9 + 7 unequal charges on the sphere S² with the Coulomb repulsion 1/r

16 classical particles lie on the unit sphere in ℝ³: 9 of kind A with charge q = 1 and 7 of kind B with charge q = 4. A pair at chord distance r has the energy qq′ times 1/r. Enclose the lowest total energy E₀.

Bounds are rounded outwards (lower ones down, upper ones up). Unless stated otherwise, gaps come from the printed bounds.

With t = x·y = 1 − r²/2, two unit charges have f(t) = 1/(2 − 2t)^(1/2). The zonal polynomials of S² are P₁ = t, P₂ = (3t² − 1)/2, P₃ = (5t³ − 3t)/2, P₄ = (35t⁴ − 30t² + 3)/8, … By the addition theorem, Σ_ij z_i z_j P_k(t_ij) ≥ 0 for any weights z.

First take z = q. Then any h = Σ c_k P_k ≤ f with c₁, c₂, … ≥ 0 gives E₀ ≥ [1369c₀ − 121h(1)]/2, as Σq = 37 and Σq² = 121. That is the Delsarte–Yudin problem for M = 1369/121 ≈ 11.314 equal particles. If their low multipoles vanished, a particle's partners would have Σ t^j = M⟨t^j⟩ − 1, with the uniform average ⟨t^j⟩, that is −1, 2.7713, −1, 1.2628, −1, … The best h of degree m touches f at the nodes t of their Gauss or Radau rule, with weights w, and proves 60.5 Σ w f. The table uses the unrounded t and w.
m | t (w) | f(t) | lower bound
1 | −0.097 (10.31) | 0.6751 | 421.2
2 | −1 (2.49), 0.190 (7.83) | 0.5000, 0.7858 | 447.2
3 | −0.647 (4.76), 0.374 (5.56) | 0.5509, 0.8937 | 459.05
4 | −1 (0.88), −0.474 (4.58), 0.422 (4.85) | 0.5000, 0.5825, 0.9302 | 461.18

A single h touches f at the same t for all pairs, whatever their charges. Instead give pairs of the kinds a and b their own h_ab = c_ab + Σ G_k[a, b] P_k ≤ f. If the matrices G_k are positive semidefinite, each multipole term T_k = ½ Σ_ij q_i q_j G_k[a_i, a_j] P_k(t_ij) is nonnegative, and E is a constant plus Σ_pairs qq′(f − h_ab) + Σ T_k. A certificate of degree 4, checked in interval arithmetic, is
h_AA = 0.85179 + 0.6353 P₁ + 0.4291 P₂ + 0.2765 P₃ + 0.1309 P₄
h_AB = 0.84128 + 0.555 P₁ + 0.3182 P₂ + 0.1506 P₃ + 0.0461 P₄
h_BB = 0.81669 + 0.4849 P₁ + 0.236 P₂ + 0.0841 P₃ + 0.0163 P₄
The G_k pass an exact positivity test, with determinants 3.2×10⁻⁵, 1.6×10⁻⁵, 0.00057, 8.5×10⁻⁶. The constant is qq′c_ab for each pair, less ½q² Σ_k G_k[a, a] for each particle:
E₀ ≥ 36 × 0.85179 + 252 × 0.84128 + 336 × 0.81669 − 4.5 × 1.4718 − 56 × 0.8213 = 464.45894.

Semidefinite programs give the best certificates. The middle columns are the dual optimum's nearest shell with at least 0.05 partners, as t (partners), and are uncertified.
degree | A around A | A around B | B around B | lower bound | seconds
1 | 0.034 (8) | −0.052 (9) | −0.145 (6) | 421.7 | 0.06
2 | 0.376 (6.99) | 0.255 (6.42) | 0.114 (4.73) | 448.2 | 0.1
4 | 0.717 (3.97) | 0.522 (3.55) | 0.279 (3.48) | 464.49 | 0.2
5 | 0.777 (2.4) | 0.546 (3.81) | 0.264 (3.38) | 465.539 | 0.2
6 | 0.784 (1.77) | 0.561 (3.97) | 0.262 (3.19) | 465.832 | 0.3
10 | 0.78 (0.89) | 0.582 (4.25) | 0.295 (2.33) | 466.295 | 0.6
18 | 0.78 (0.88) | 0.582 (4.26) | 0.295 (2.33) | 466.295 | 1.0

The best of 800 numerical descents (point group C3v) has its nearest pairs in these ranges (up to four in a row).
pairs | t (partners) | energy of all such pairs
A around A | 0.81 to 0.8 (1.33), 0.35 (1.33), 0.06 (1.33), −0.06 to −0.07 (1.33) | 30.157
A around B | 0.6 to 0.53 (3.86), 0.04 to 0.02 (0.86), −0.49 to −0.61 (3.86), −0.93 (0.43) | 201.126
B around B | 0.35 to 0.29 (2.57), −0.27 to −0.32 (1.71), −0.4 (0.86), −1 (0.86) | 235.208
So 466.295 ≤ E₀ ≤ 466.491. Relative to the correlation energy (the 157.5 saved over random positions), the gap is 3.4% with a single h of degree 4, and with matrices 28% at degree 1, 12% at 2, 1.3% at 4, 0.60% at 5, 0.42% at 6, 0.12% at 10 and 0.12% at 18.

From unrounded values, the last gap comes from f − h on AB pairs (18%), T₁ (17%), T₃ (15%), f − h on AA pairs (14%) and other terms, each no larger (36% in all). In the degree-18 certificate, the top eigenvectors of G₁, G₂, …, times the charges, weight a B 3.34, 2.72, 1.97, 1.16, 0.33, −0.54, −1.33 times as much as an A, against the charge ratio 4.